Cutting 4-pyrone into fragments: lower bounds in the Hubbard model

The molecule is C₅H₄O₂, with the SMILES O=C1C=COC=C1. Its seven heavy atoms, numbered in that order, have one π orbital each, and the seven bonds are 1–2–…–7 and 2–7. The Hamiltonian is H = −t Σ hᵢⱼ + Σ εᵢnᵢ + U Σ nᵢ↑nᵢ↓, where hᵢⱼ = Σσ (c†ᵢσ cⱼσ + h.c.) hops along a bond. Here t = 1 and U = 3, so energies are in units of t. The site energy εᵢ is −1 on oxygen 1, −3.5 on oxygen 5, and 0 elsewhere.

We bound E₀, the lowest energy of this finite lattice model with eight π electrons, using interacting pieces of at most six atoms.

Bounds are rounded outwards (lower ones down, upper ones up). Gaps and percentages come from the printed numbers.

From above, the best determinant found, which breaks spin symmetry with |n↑ − n↓| up to 0.69, gives −8.592 and a Lanczos vector of spin 0 over 1225 determinants gives E₀ ≤ −9.370, with a hopping energy of −7.10. For a lower bound, put xᵢ = nᵢ − 1 and qᵢ = xᵢ²/2. Since Σxᵢ = 1, the on-site terms equal 3Σqᵢ − x₁ − 3.5x₅ − 3, and any multiple μ(Σxᵢ − 1) can be subtracted. If H is cut into pieces, E₀ is at least the sum of their lowest eigenvalues, each taken over all electron numbers N and spins S (Anderson's bound).

Start with the bonds. Each term is shared equally among those of the seven pieces that contain it. Here μ = 0.6, which leaves a constant of −2.4. Like pieces share a row.

piece | how many | N, S | energy ≥
−h₁₂ + 3q₁ + q₂ − 1.6x₁ − 0.2x₂ | 1 | 2, 0 | −1.411
−h₂₃ + q₂ + 1.5q₃ − 0.2x₂ − 0.3x₃ | 2 | 2, 0 | −1.472
−h₃₄ + 1.5(q₃ + q₄) − 0.3(x₃ + x₄) | 2 | 2, 0 | −1.387
−h₄₅ + 1.5(q₄ + q₅) − 0.3x₄ − 2.05x₅ | 2 | 3, 1/2 | −1.754

So E₀ ≥ −2.4 − 1.411 − 2×1.472 − 2×1.387 − 2×1.754 = −13.037. The pieces' ground states disagree: ⟨q₄⟩ is 0.085 in {4, 5} but 0.162 in {3, 4} (the symmetry-averaged trial state has 0.133). Moving a little of a term to the piece where it contributes the higher energy raises the sum.

The next table tunes the shares, then adds a free-electron piece that spans the whole graph (its minimum is −Σ|one-electron levels|), and then lets overlapping pieces trade terms Sᵢ·Sⱼ, xᵢxⱼ and longer hops that cancel in the sum. Each entry has its own tuned μ. A piece that lies inside a larger one is dropped. A linking piece is a bond that those rings miss, with its neighbours if that makes at most six.

pieces | how many | atoms in each | equal | tuned | free piece | trades | gap/hopping energy | seconds
bonds | 7 | 2 | −13.030 | −12.839 | −11.086 | −11.086 | 24% | 0.9
stars (an atom and its neighbours) | 6 | 3–4 | −10.587 | −9.936 | −9.883 | −9.792 | 5.9% | 1.8
connected triples | 8 | 3 | −10.939 | −10.290 | −10.188 | −10.075 | 9.9% | 2.0
hexagons with linking pieces | 2 | 4–6 | −9.762 | −9.435 | −9.435 | −9.425 | 0.77% | 6.4
connected sets of four | 9 | 4 | −10.475 | −9.652 | −9.652 | −9.503 | 1.9% | 3.2
bonds with all their neighbours | 6 | 4–5 | −10.135 | −9.626 | −9.626 | −9.457 | 1.2% | 2.3

For the hexagons with linking pieces, the three steps remove 83%, 0% and 3% of the equal shares' gap.

Here is a whole certificate on the hexagons with linking pieces, with the shares from the column “trades” rounded. Here μ = 0.09, which leaves a constant of −2.91. One piece is left with no terms. A piece's slack is its mean in the trial state less its bound.

piece | copies | N, S | energy ≥ | slack
−h₁₂ − 0.44(h₂₃ + h₂₇) + 0.03h₃₇ + 3q₁ + 2.63q₂ + 0.03(q₃ + q₇) − 1.09x₁ − 0.05x₂ + 0.02(x₃ + x₇) + 0.01(x₂x₃ + x₂x₇) − 0.03x₃x₇ + 0.1(S₂·S₃ + S₂·S₇) + 0.05S₃·S₇ | 1 | 5, 1/2 | −1.471 | 0.041
−0.56(h₂₃ + h₂₇) − (h₃₄ + h₄₅ + h₅₆ + h₆₇) − 0.03h₃₇ + 0.37q₂ + 2.97(q₃ + q₇) + 3(q₄ + q₅ + q₆) − 0.04x₂ − 0.11(x₃ + x₇) − 0.09(x₄ + x₆) − 3.59x₅ − 0.01(x₂x₃ + x₂x₇) + 0.03x₃x₇ − 0.1(S₂·S₃ + S₂·S₇) − 0.05S₃·S₇ | 1 | 7, 1/2 | −5.054 | 0.023

So E₀ ≥ −2.91 − 1.471 − 5.054 = −9.435. The slacks add up to 0.064, which is this certificate's gap up to rounding, and 64% of that lies in the piece on {1, 2, 3, 7}. The best entry in the table of all the cuts gives −9.425 ≤ E₀ ≤ −9.370.